Temple's inequality for hard-core bosons on a triangle with a tail

The bonds ⟨ij⟩ are 1–2, 1–3, 2–3, 3–4. N bosons, at most one to a site, have H = Σ [V nᵢnⱼ − t(bᵢ†bⱼ + bⱼ†bᵢ)]. Enclose the lowest eigenvalue E₀ for
  (a) N = 2; t = 1; V = 4
  (b) N = 2; t = 1; V = 6
  (c) N = 2; t = 1; V = 2 on 1–2 and 4 elsewhere

Bounds on energies and overlaps are rounded outwards (lower ones down, upper ones up). Percentages come from the rounded numbers as printed.

(a) No off-diagonal element is positive, so by Perron–Frobenius some ground state is nonnegative and has every symmetry. Up to the site permutation (1 2), the amplitudes (with their weights) are ψ₁ on 1100 (1), ψ₂ on 1010 (2), ψ₃ on 1001 (2), ψ₄ on 0011 (1). The weight w counts the configurations that share an amplitude. H is symmetric for the squared norm Σ wψ², and ⟨H⟩ = Σ wψ(Hψ)/Σ wψ². On the amplitudes, H acts as
  (Hψ)₁ = 4ψ₁ − 2ψ₂
  (Hψ)₂ = −ψ₁ + 3ψ₂ − ψ₃
  (Hψ)₃ = −ψ₂ − ψ₃ − ψ₄
  (Hψ)₄ = −2ψ₃ + 4ψ₄

Delete row and column 3. What is left maps (1, 1, 1) to (2, 2, 4), so none of its levels is below the smallest entry-by-entry ratio of the second vector to the first (Barta). By interlacing, the second level of these equations is at least β = 2. Then ⟨(H − E₀)(H − β)⟩ ≥ 0 gives E₀ ≥ ⟨H⟩ − σ²/(β − ⟨H⟩), for a state of variance σ² with ⟨H⟩ < β (Temple), while E₀ ≤ ⟨H⟩.

ψ = (0, 1, 4, 1) has Hψ = (−2, −1, −6, −4), and
  ⟨ψ|ψ⟩ = 2 + 32 + 1 = 35
  ⟨ψ|Hψ⟩ = −2 − 48 − 4 = −54
  ⟨Hψ|Hψ⟩ = 4 + 2 + 72 + 16 = 94
So ⟨H⟩ = −54/35 ≤ −1.5428 and σ² = 94/35 − (54/35)² ≈ 0.3053. In terms of the three sums, Temple's bound is (β⟨ψ|Hψ⟩ − ⟨Hψ|Hψ⟩)/(β⟨ψ|ψ⟩ − ⟨ψ|Hψ⟩), so E₀ ≥ [2·(−54) − 94]/[2·35 + 54] = −101/62 ≥ −1.6291.

ψ = (1, 3, 14, 5) has Hψ = (−2, −6, −22, −8), and
  ⟨ψ|ψ⟩ = 1 + 18 + 392 + 25 = 436
  ⟨ψ|Hψ⟩ = −2 − 36 − 616 − 40 = −694
  ⟨Hψ|Hψ⟩ = 4 + 72 + 968 + 64 = 1108
So ⟨H⟩ = −694/436 = −347/218 ≤ −1.5917 and σ² = 1108/436 − (694/436)² ≈ 0.0076. Then E₀ ≥ [2·(−694) − 1108]/[2·436 + 694] = −416/261 ≥ −1.5939. This state's squared overlap with the ground state is at least (β − ⟨H⟩)/(β − E₀) (Eckart), and so by the lower bound at least 0.999.

Hence −1.5939 ≤ E₀ ≤ −1.5917, a gap of 0.14% of the trial energy's depth below the best unsymmetrized configuration (at 0). Numerically (uncertified) E₀ ≈ −1.59362, so the upper bound has 87% of the slack.

(b) Now
  (Hψ)₁ = 6ψ₁ − 2ψ₂
  (Hψ)₂ = −ψ₁ + 5ψ₂ − ψ₃
  (Hψ)₃ = −ψ₂ − ψ₃ − ψ₄
  (Hψ)₄ = −2ψ₃ + 6ψ₄

Delete row and column 3. What is left maps (1, 1, 1) to (4, 4, 6), so β = 4.

ψ = (0, 1, 4, 1) has Hψ = (−2, 1, −6, −2), and
  ⟨ψ|ψ⟩ = 2 + 32 + 1 = 35
  ⟨ψ|Hψ⟩ = 2 − 48 − 2 = −48
  ⟨Hψ|Hψ⟩ = 4 + 2 + 72 + 4 = 82
So ⟨H⟩ = −48/35 ≤ −1.3714 and σ² = 82/35 − (48/35)² ≈ 0.4620. Then E₀ ≥ [4·(−48) − 82]/[4·35 + 48] = −137/94 ≥ −1.4575.

ψ = (1, 3, 16, 4) has Hψ = (0, −2, −23, −8), and
  ⟨ψ|ψ⟩ = 1 + 18 + 512 + 16 = 547
  ⟨ψ|Hψ⟩ = −12 − 736 − 32 = −780
  ⟨Hψ|Hψ⟩ = 8 + 1058 + 64 = 1130
So ⟨H⟩ = −780/547 ≤ −1.4259 and σ² = 1130/547 − (780/547)² ≈ 0.0325. Then E₀ ≥ [4·(−780) − 1130]/[4·547 + 780] = −2125/1484 ≥ −1.4320. This state's squared overlap with the ground state is at least 0.998.

Hence −1.4320 ≤ E₀ ≤ −1.4259, a gap of 0.43% of the trial energy's depth below the best unsymmetrized configuration (at 0). Numerically E₀ ≈ −1.43141, so the upper bound has 90% of the slack.

(c) Now
  (Hψ)₁ = 2ψ₁ − 2ψ₂
  (Hψ)₂ = −ψ₁ + 3ψ₂ − ψ₃
  (Hψ)₃ = −ψ₂ − ψ₃ − ψ₄
  (Hψ)₄ = −2ψ₃ + 4ψ₄

Delete row and column 3. What is left maps (2, 1, 1) to (2, 1, 4), so β = 1.

ψ = (1, 1, 4, 1) has Hψ = (0, −2, −6, −4), and
  ⟨ψ|ψ⟩ = 1 + 2 + 32 + 1 = 36
  ⟨ψ|Hψ⟩ = −4 − 48 − 4 = −56
  ⟨Hψ|Hψ⟩ = 8 + 72 + 16 = 96
So ⟨H⟩ = −56/36 = −14/9 ≤ −1.5555 and σ² = 96/36 − (56/36)² ≈ 0.2469. Then E₀ ≥ [−56 − 96]/[36 + 56] = −38/23 ≥ −1.6522.

ψ = (1, 2, 8, 3) has Hψ = (−2, −3, −13, −4), and
  ⟨ψ|ψ⟩ = 1 + 8 + 128 + 9 = 146
  ⟨ψ|Hψ⟩ = −2 − 12 − 208 − 12 = −234
  ⟨Hψ|Hψ⟩ = 4 + 18 + 338 + 16 = 376
So ⟨H⟩ = −234/146 = −117/73 ≤ −1.6027 and σ² = 376/146 − (234/146)² ≈ 0.0066. Then E₀ ≥ [−234 − 376]/[146 + 234] = −61/38 ≥ −1.6053. This state's squared overlap with the ground state is at least 0.999.

Hence −1.6053 ≤ E₀ ≤ −1.6027, a gap of 0.16% of the trial energy's depth below the best unsymmetrized configuration (at 0). Numerically E₀ ≈ −1.60388, so the lower bound has 55% of the slack.